Three spins coupled to two boson modes

X and Z are Pauli matrices, a string is a product of them, and a₁ and a₂ annihilate bosons. Enclose the lowest eigenvalue E₀ of
  (a) H = Z₁Z₂ − 4X₁ − 4X₂ − X₃ + a₁†a₁ + (a₁ + a₁†)(2Z₁ + Z₂) + a₂†a₂ + (a₂ + a₂†)(Z₁ + 2Z₂ − Z₃)
  (b) H = Z₁Z₂ − 3X₁ − 3X₂ − X₃ + 2a₁†a₁ + (a₁ + a₁†)(Z₁ + Z₂) + a₂†a₂ + (a₂ + a₂†)(Z₁ + Z₂ + Z₃)
  (c) H = Z₁Z₂ − 2X₁ − 2X₂ − 4X₃ + a₁†a₁ + (a₁ + a₁†)(Z₁ + Z₂) + a₂†a₂ + (a₂ + a₂†)(2Z₁ + Z₂ + 2Z₃)
  (d) H = Z₁Z₂ − 3X₁ − 4X₂ − X₃ + 4a₁†a₁ + (a₁ + a₁†)(2Z₁ + Z₂) + a₂†a₂ + (a₂ + a₂†)(2Z₁ − Z₂ − Z₃)

Bounds are rounded outwards (lower ones down, upper ones up). Percentages come from the rounded numbers as printed.

(a) A mode of frequency ω that couples to a spin operator Q has ωa†a + (a + a†)Q = ω(a + Q/ω)†(a + Q/ω) − Q²/ω. The first term is nonnegative, and is dropped. Here Q²/ω is
  (2Z₁ + Z₂)²/1 = 5 + 4Z₁Z₂, for a₁
  (Z₁ + 2Z₂ − Z₃)²/1 = 6 + 4Z₁Z₂ − 2Z₁Z₃ − 4Z₂Z₃, for a₂
so H ≥ −11 + K, with K = −7Z₁Z₂ − 4X₁ − 4X₂ − X₃ + 2Z₁Z₃ + 4Z₂Z₃. On any set of mutually anticommuting strings P, Σ⟨P⟩² ≤ 1, because the operator Σ⟨P⟩P has the mean Σ⟨P⟩² and squares to that same number. These inequalities can be added with weights. The weighted sets
  8 × {Z₁Z₂, X₁}
  3 × {Z₁Z₂, X₂}
  1 × {X₁, Z₁Z₃}
  2 × {X₃, Z₁Z₃}
  6 × {X₂, Z₂Z₃}
add up to 11⟨Z₁Z₂⟩² + 9⟨X₁⟩² + 9⟨X₂⟩² + 2⟨X₃⟩² + 3⟨Z₁Z₃⟩² + 6⟨Z₂Z₃⟩² ≤ 20. By Cauchy–Schwarz, with each squared coupling divided by its coefficient in that sum,
  ⟨K⟩² ≤ 20·(49/11 + 16/9 + 16/9 + 1/2 + 4/3 + 16/6) = 24770/99,
so E₀ ≥ −26.8178.

For an upper bound, give the spins (⟨Z⟩, ⟨X⟩) = (0.96, 0.28), (0.96, 0.28), (−1, 0), so that ⟨Q⟩ is 2.88 for a₁ and 3.88 for a₂. A coherent state with a = −⟨Q⟩/ω adds −⟨Q⟩²/ω, and ⟨H⟩ = 0.96·0.96 − 4·0.28 − 4·0.28 − 8.2944 − 15.0544 = −24.6672.

Hence −26.8178 ≤ E₀ ≤ −24.6672, a gap of 8.7% of the trial energy's depth below the mean over all spin states with no bosons (at 0).

(b) Here Q²/ω is
  (Z₁ + Z₂)²/2 = 1 + Z₁Z₂, for a₁
  (Z₁ + Z₂ + Z₃)²/1 = 3 + 2Z₁Z₂ + 2Z₁Z₃ + 2Z₂Z₃, for a₂
so H ≥ −4 + K, with K = −2Z₁Z₂ − 3X₁ − 3X₂ − X₃ − 2Z₁Z₃ − 2Z₂Z₃. The weighted sets
  5 × {Z₁Z₂, X₁}
  2 × {Z₁Z₂, X₂}
  4 × {X₁, Z₁Z₃}
  3 × {X₃, Z₁Z₃}
  7 × {X₂, Z₂Z₃}
add up to 7⟨Z₁Z₂⟩² + 9⟨X₁⟩² + 9⟨X₂⟩² + 3⟨X₃⟩² + 7⟨Z₁Z₃⟩² + 7⟨Z₂Z₃⟩² ≤ 21. By Cauchy–Schwarz,
  ⟨K⟩² ≤ 21·(4/7 + 9/9 + 9/9 + 1/3 + 4/7 + 4/7) = 85,
so E₀ ≥ −4 − √85 ≥ −13.2196.

For an upper bound, give the spins (⟨Z⟩, ⟨X⟩) = (0.96, 0.28), (0.96, 0.28), (0.96, 0.28), so that ⟨Q⟩ is 1.92 for a₁ and 2.88 for a₂. Then ⟨H⟩ = 0.96·0.96 − 3·0.28 − 3·0.28 − 0.28 − 0.5·3.6864 − 8.2944 = −11.176.

Hence −13.2196 ≤ E₀ ≤ −11.176, a gap of 18% of the trial energy's depth below the mean over all spin states with no bosons (at 0).

(c) Here Q²/ω is
  (Z₁ + Z₂)²/1 = 2 + 2Z₁Z₂, for a₁
  (2Z₁ + Z₂ + 2Z₃)²/1 = 9 + 4Z₁Z₂ + 8Z₁Z₃ + 4Z₂Z₃, for a₂
so H ≥ −11 + K, with K = −5Z₁Z₂ − 2X₁ − 2X₂ − 4X₃ − 8Z₁Z₃ − 4Z₂Z₃. The weighted sets
  4 × {Z₁Z₂, X₁}
  1 × {Z₁Z₂, X₂}
  8 × {X₃, Z₁Z₃}
  4 × {X₂, Z₂Z₃}
add up to 5⟨Z₁Z₂⟩² + 4⟨X₁⟩² + 5⟨X₂⟩² + 8⟨X₃⟩² + 8⟨Z₁Z₃⟩² + 4⟨Z₂Z₃⟩² ≤ 17. By Cauchy–Schwarz,
  ⟨K⟩² ≤ 17·(25/5 + 4/4 + 4/5 + 16/8 + 64/8 + 16/4) = 1768/5,
so E₀ ≥ −29.8043.

For an upper bound, give the spins (⟨Z⟩, ⟨X⟩) = (−1, 0), (−0.96, 0.28), (−0.96, 0.28), so that ⟨Q⟩ is −1.96 for a₁ and −4.88 for a₂. Then ⟨H⟩ = (−1)·(−0.96) − 2·0.28 − 4·0.28 − 3.8416 − 23.8144 = −28.376.

Hence −29.8043 ≤ E₀ ≤ −28.376, a gap of 5.0% of the trial energy's depth below the mean over all spin states with no bosons (at 0).

(d) Here Q²/ω is
  (2Z₁ + Z₂)²/4 = 5/4 + Z₁Z₂, for a₁
  (2Z₁ − Z₂ − Z₃)²/1 = 6 − 4Z₁Z₂ − 4Z₁Z₃ + 2Z₂Z₃, for a₂
so H ≥ −29/4 + K, with K = 4Z₁Z₂ − 3X₁ − 4X₂ − X₃ + 4Z₁Z₃ − 2Z₂Z₃. The weighted sets
  2 × {Z₁Z₂, X₁}
  4 × {Z₁Z₂, X₂}
  4 × {X₁, Z₁Z₃}
  2 × {X₃, Z₁Z₃}
  3 × {X₂, Z₂Z₃}
add up to 6⟨Z₁Z₂⟩² + 6⟨X₁⟩² + 7⟨X₂⟩² + 2⟨X₃⟩² + 6⟨Z₁Z₃⟩² + 3⟨Z₂Z₃⟩² ≤ 15. By Cauchy–Schwarz,
  ⟨K⟩² ≤ 15·(16/6 + 9/6 + 16/7 + 1/2 + 16/6 + 4/3) = 1150/7,
so E₀ ≥ −20.0674.

For an upper bound, give the spins (⟨Z⟩, ⟨X⟩) = (0.96, 0.28), (−0.96, 0.28), (−1, 0), so that ⟨Q⟩ is 0.96 for a₁ and 3.88 for a₂. Then ⟨H⟩ = 0.96·(−0.96) − 3·0.28 − 4·0.28 − 0.25·0.9216 − 15.0544 = −18.1664.

Hence −20.0674 ≤ E₀ ≤ −18.1664, a gap of 10% of the trial energy's depth below the mean over all spin states with no bosons (at 0).